The Neumann gap of a polyomino of 19 squares

· · · A · · ·
· B C D E F ·
· G H I J K L
· · · M · · ·
N O P Q R · ·
· S · · · · ·

With ∂ψ/∂n = 0 on the boundary of these 19 unit squares, the continuum −∇² has λ₁ = 0. Bound λ₂. How good are the upper bounds from its area and moments?

Bounds are rounded outwards (lower ones down, upper ones up). Widths and ratios come from the printed bounds.

Let m be the mean of ψ on a square. Over adjacent pairs, Σ(m − m′)² ≤ ∫|∇ψ|², and the variance within the squares is at most ∫|∇ψ|²/π². Adding the variances between and within them gives 1/λ₂ ≤ 1/a + 1/π², where a is the gap of the squares' graph Laplacian.

Dropping BG, CH, EJ and FK leaves a tree. Join every pair of squares by its path. By Cauchy–Schwarz, 19/a is at most the largest total length of the paths through one link.

link | smaller side | sizes | each side's summed distances to it | total length
IM | MNOPQRS | 7, 12 | 16, 22 | 7×12 + 12×16 + 7×22 = 430
MQ | NOPQRS | 6, 13 | 10, 34 | 6×13 + 13×10 + 6×34 = 412
DI | ABCDEF | 6, 13 | 7, 32 | 6×13 + 13×7 + 6×32 = 361
PQ | NOPS | 4, 15 | 5, 48 | 4×15 + 15×5 + 4×48 = 327
OP | NOS | 3, 16 | 2, 63 | 3×16 + 16×2 + 3×63 = 269
IJ | JKL | 3, 16 | 3, 39 | 3×16 + 16×3 + 3×39 = 213
JK | KL | 2, 17 | 1, 55 | 2×17 + 17×1 + 2×55 = 161
CD | BC | 2, 17 | 1, 49 | 2×17 + 17×1 + 2×49 = 149
DE | EF | 2, 17 | 1, 49 | 2×17 + 17×1 + 2×49 = 149
HI | GH | 2, 17 | 1, 42 | 2×17 + 17×1 + 2×42 = 135
NO | N | 1, 18 | 0, 80 | 18 + 80 = 98
OS | S | 1, 18 | 0, 80 | 18 + 80 = 98
KL | L | 1, 18 | 0, 72 | 18 + 72 = 90
BC | B | 1, 18 | 0, 66 | 18 + 66 = 84
EF | F | 1, 18 | 0, 66 | 18 + 66 = 84
GH | G | 1, 18 | 0, 59 | 18 + 59 = 77
QR | R | 1, 18 | 0, 56 | 18 + 56 = 74
AD | A | 1, 18 | 0, 51 | 18 + 51 = 69

So a ≥ 19/430 and λ₂ ≥ 0.0439. The full Laplacian has the diagonal (1, 2, 3, 4, 3, 2, 2, 3, 4, 3, 3, 1, 2, 1, 3, 2, 3, 1, 1). With 0.0748 taken off it, the pivots are 0.925, 1.93, 2.41, 2.43, 2.51, 1.53, 1.27, 1.17, 1.95, 1.47, 0.916, −0.167, 4.57, 0.925, 1.84, 1.38, 1.98, 0.421, 9.9×10⁻⁵. Only L's is negative, so a > 0.0748 and λ₂ ≥ 0.0742. From above, try a bilinear ψ with these corner values:

  ·   ·   ·  −9  −9   ·   ·   ·
  ·  −8  −8  −8  −8  −9  −9   ·
  ·  −8  −7  −7  −7  −8  −9 −10
  ·  −8  −7  −3  −3  −8 −10 −10
 22  21  17   8   6   8   ·   ·
 22  21  18  11   8   7   ·   ·
  ·  20  21   ·   ·   ·   ·   ·

Summed from A to S, ∫|∇ψ|² = (6 + 4 + 6 + 6 + 12 + 4 + 6 + 64 + 96 + 94 + 16 + 4 + 610 + 6 + 76 + 412 + 76 + 12 + 28)/6 = 769/3, ∫ψ² = (2604 + 2164 + 2028 + 2028 + 2310 + 2758 + 2028 + 1324 + 948 + 1564 + 2764 + 3424 + 448 + 16644 + 13378 + 6766 + 2488 + 1896 + 14410)/36 = 40987/18 and ∫ψ = 1/4. Without its mean, ψ gives λ₂ ≤ 0.113. On triangles of diameter h, Crouzeix–Raviart elements with Liu's correction, and conforming linear ones, give these lower and upper bounds:

h | edges | lower | upper | width/upper | time
1 | 130 | 0.084 | 0.113 | 26% | 10 ms
1/2 | 488 | 0.091 | 0.103 | 12% | 20 ms
1/4 | 1888 | 0.0941 | 0.0987 | 4.7% | 50 ms
1/8 | 7424 | 0.0954 | 0.0973 | 2.0% | 0.3 s (also bounding λ₃ to λ₆)

From the picture's lower left corner, the centroid is (125/38, 119/38), the variances of x and y are 11113/4332 and 8665/4332, and their covariance is 276/361. So 3x + 2y, less its mean, gives λ₂ ≤ 0.323, which is 3.3 times the table's 0.0973. The disc of equal area (Szegő–Weinberger) gives 1.8412²π/19 ≤ 0.561, or 5.8 times.